Choosing moments to bound the energy of a seven-site cluster with 19 bonds in the attractive Hubbard model

The seven sites have one orbital each, and the 19 bonds are 1–2–…–7, 1–3, 1–4, 1–5, 1–6, 1–7, 2–4, 2–5, 2–6, 2–7, 3–5, 4–6, 4–7 and 5–7. The Hamiltonian is H = −Σ tᵢⱼhᵢⱼ + U Σ nᵢ↑nᵢ↓, where hᵢⱼ = Σσ (c†ᵢσ cⱼσ + h.c.) hops along a bond. The hopping tᵢⱼ is 2 on 1–2, 1–4, 1–5, 2–4, 2–5 and 4–5, and 1 on the other bonds, with U = −2.

E₀ is the lowest energy of this finite lattice model with seven electrons. Which of 12 families of constraints raise a lower bound on it most cheaply?

Bounds are rounded outwards (lower ones down, upper ones up), and in the table of candidates, shares between 1.5% and 2% are rounded down. Unless stated otherwise, gaps and percentages come from the printed numbers.

The one-electron levels are −7.711, −0.448, 1, 1.159 and 2 (three times), so seven free electrons leave an open shell, with one in the orbital at 1.159, at a total of −13.16. With the interaction, the best determinant found gives E₀ ≤ −17.96758, and a Lanczos vector of spin 1/2 over 1225 determinants gives E₀ ≤ −18.00383. Their difference, 0.03625, serves as the correlation energy.

A ground state chosen with total Sᶻ = ½ makes the matrix ⟨A†B⟩ positive semidefinite for A, B in any list of operators, and has ⟨A†(Σnᵢ − 7)⟩ = ⟨A†(Sᶻ − ½)⟩ = 0, so the least ⟨H⟩ under these conditions is a lower bound. The first list has 1, cᵢσ, nᵢ, nᵢ↑nᵢ↓, cᵢ↑cᵢ↓, the spins Sᵢ and their adjoints. Averaging over the 48 permutations of the sites that preserve H leaves 68 unknown moments, and the bound is −19.15860, which up to rounding is the free value plus U for three pairs. No state has the optimal moments found. They make site 1 empty, single and double with probabilities p₀ = 0.750, p₁ = 0.044 and p₂ = 0.206, for which Cauchy–Schwarz limits √(⟨h₁₂⟩² + ⟨h₁₃⟩² + ⟨h₁₄⟩² + ⟨h₁₅⟩² + ⟨h₁₆⟩² + ⟨h₁₇⟩²) to √(8p₁)(√p₀ + √p₂) = 0.78, yet they have √(0.912² + 0.303² + 0.912² + 0.912² + 0.163² + 0.163²) = 1.62.

At site 3 the equations of motion are
  [c₃↑, H] = −c₁↑ − c₂↑ − c₄↑ − c₅↑ − 2n₃↓c₃↑,
  [n₃↓c₃↑, H] = −2n₃↓c₃↑ − (n₃↓c₁↑ − S⁻₃c₁↓ + c†₁↓c₃↑c₃↓) − (n₃↓c₂↑ − S⁻₃c₂↓ + c†₂↓c₃↑c₃↓) − (n₃↓c₄↑ − S⁻₃c₄↓ + c†₄↓c₃↑c₃↓) − (n₃↓c₅↑ − S⁻₃c₅↓ + c†₅↓c₃↑c₃↓).
They suggest some of these 12 candidates, each taken together with adjoints, spin-rotated images and i ↔ j:
- Hubbard operators: nᵢ↓cᵢ↑ on the 7 sites
- bond hops: c†ᵢσ cⱼσ′ on the 19 bonds
- bond pairs: cᵢσ cⱼσ′ on the 19 bonds
- spin-dressed electrons: Sᶻᵢcⱼ↑ + S⁻ᵢcⱼ↓ on the 19 bonds
- charge-dressed electrons: nᵢcⱼ↑ on the 19 bonds
- pair-dressed holes: c†ⱼ↓cᵢ↑cᵢ↓ on the 19 bonds
- electron triples: cᵢ↑cᵢ↓cⱼ↑ on the 19 bonds
- exchange operators: Sᵢ·Sⱼ on the 19 bonds
- distant pair dressings: c†ₖ↓cᵢ↑cᵢ↓ on the 2 pairs i, k two bonds apart
- distant pairs: cᵢσ cₖσ′ on the 2 pairs i, k two bonds apart
- two-site density matrices: ρ ⪰ 0 on the 19 bonds
- three-site density matrices: ρ ⪰ 0 on the 34 connected triples

Each round tries every candidate left. The table gives the share of the remaining gap that it closes, and in brackets the moments that it adds. Of those that close at least 2% and a third of the round's largest share, the best per added moment is kept. A row ends when its family is kept. We stop after three rounds. Figures for sets whose bounds aren't printed use unrounded values.

candidate | round 1 | round 2 | round 3
Hubbard operators | 96% (26) | 95% (6)
bond hops | 97% (130) | 93% (118) | 61% (118)
bond pairs | 56% (90) | 10% (78) | 44% (78)
spin-dressed electrons | 80% (134) | 16% (114) | 42% (134)
charge-dressed electrons | 82% (123) | 23% (103) | 19% (113)
pair-dressed holes | 0% (108) | 31% (96) | 77% (126)
electron triples | 0% (132) | 0% (116) | 0% (116)
exchange operators | 0% (38) | 0% (38) | 0% (38)
distant pair dressings | 0% (17) | 0% (17) | 9% (21)
distant pairs | 0% (13) | 4% (13) | 1.9% (9)
two-site density matrices | 81% (20)
three-site density matrices | 87% (521) | 32% (501) | 33% (495)

round | added | moments | largest block | seconds for the kept set | E₀ ≥ | gap/correlation energy
1 | two-site density matrices | 88 | 8 | 0.1 | −18.22822 | 619%
2 | Hubbard operators | 94 | 8 | 0.1 | −18.01613 | 34%
3 | pair-dressed holes | 220 | 14 | 0.3 | −18.00670 | 7.9%

The pair-dressed holes work together with the two-site density matrices: they raise the bound by under 0.001 in round 1, but by 0.070 in round 2. Once the two-site density matrices are in, the gain from bond hops falls from 1.115 to 0.208. Leaving one family out of the final set multiplies its gap by 8.4 (two-site density matrices), 54 (Hubbard operators) and 4.3 (pair-dressed holes).

Here are some uncertified moments of the optima found, beside the symmetry-averaged trial state's.

moment | round 1 | round 2 | round 3 | trial state
⟨n₁⟩ | 0.514 | 0.444 | 0.441 | 0.441
⟨n₃⟩ | 1.426 | 1.542 | 1.549 | 1.550
⟨n₆⟩ | 1.759 | 1.841 | 1.843 | 1.843
⟨n₁↑n₁↓⟩ | 0.142 | 0.061 | 0.058 | 0.057
⟨n₃↑n₃↓⟩ | 0.540 | 0.546 | 0.549 | 0.550
⟨n₆↑n₆↓⟩ | 0.792 | 0.843 | 0.843 | 0.843
⟨h₁₂⟩ | 0.815 | 0.876 | 0.878 | 0.878
⟨h₁₃⟩ | 0.388 | 0.327 | 0.326 | 0.326
⟨h₁₆⟩ | 0.224 | 0.193 | 0.193 | 0.193
⟨h₆₇⟩ | −0.283 | −0.309 | −0.313 | −0.314

With the multipliers checked in interval arithmetic, the families kept give −18.00670 ≤ E₀ ≤ −18.00383. For other values of U, here is the bracket with the first list and Hubbard operators, and the share of it that one more family closes.

U | −8 | 1 | 2 | 4 | 8 | 16
E₀ ≤ | −33.568 | −10.796 | −9.075 | −7.380 | −5.492 | −3.481
E₀ ≥ | −33.991 | −10.876 | −9.837 | −8.876 | −7.618 | −5.867
bond hops | 60% | 87% | 43% | 63% | 77% | 81%
bond pairs | 0.1% | 96% | 14% | 19% | 23% | 28%
spin-dressed electrons | 43% | 95% | 70% | 86% | 97% | 99%
charge-dressed electrons | 46% | 86% | 19% | 18% | 18% | 18%
pair-dressed holes | 42% | 15% | 2% | 5% | 6% | 7%
electron triples | 0% | 1% | 0.4% | 11% | 27% | 41%
exchange operators | 0% | 0% | 0% | 0% | 0% | 0%
distant pair dressings | 0.1% | <0.1% | 2% | 1% | 0.1% | <0.1%
distant pairs | 0% | 0% | 0% | 0% | 0% | 0%
two-site density matrices | 38% | 59% | 33% | 38% | 47% | 60%
three-site density matrices | 75% | 80% | 50% | 53% | 65% | 75%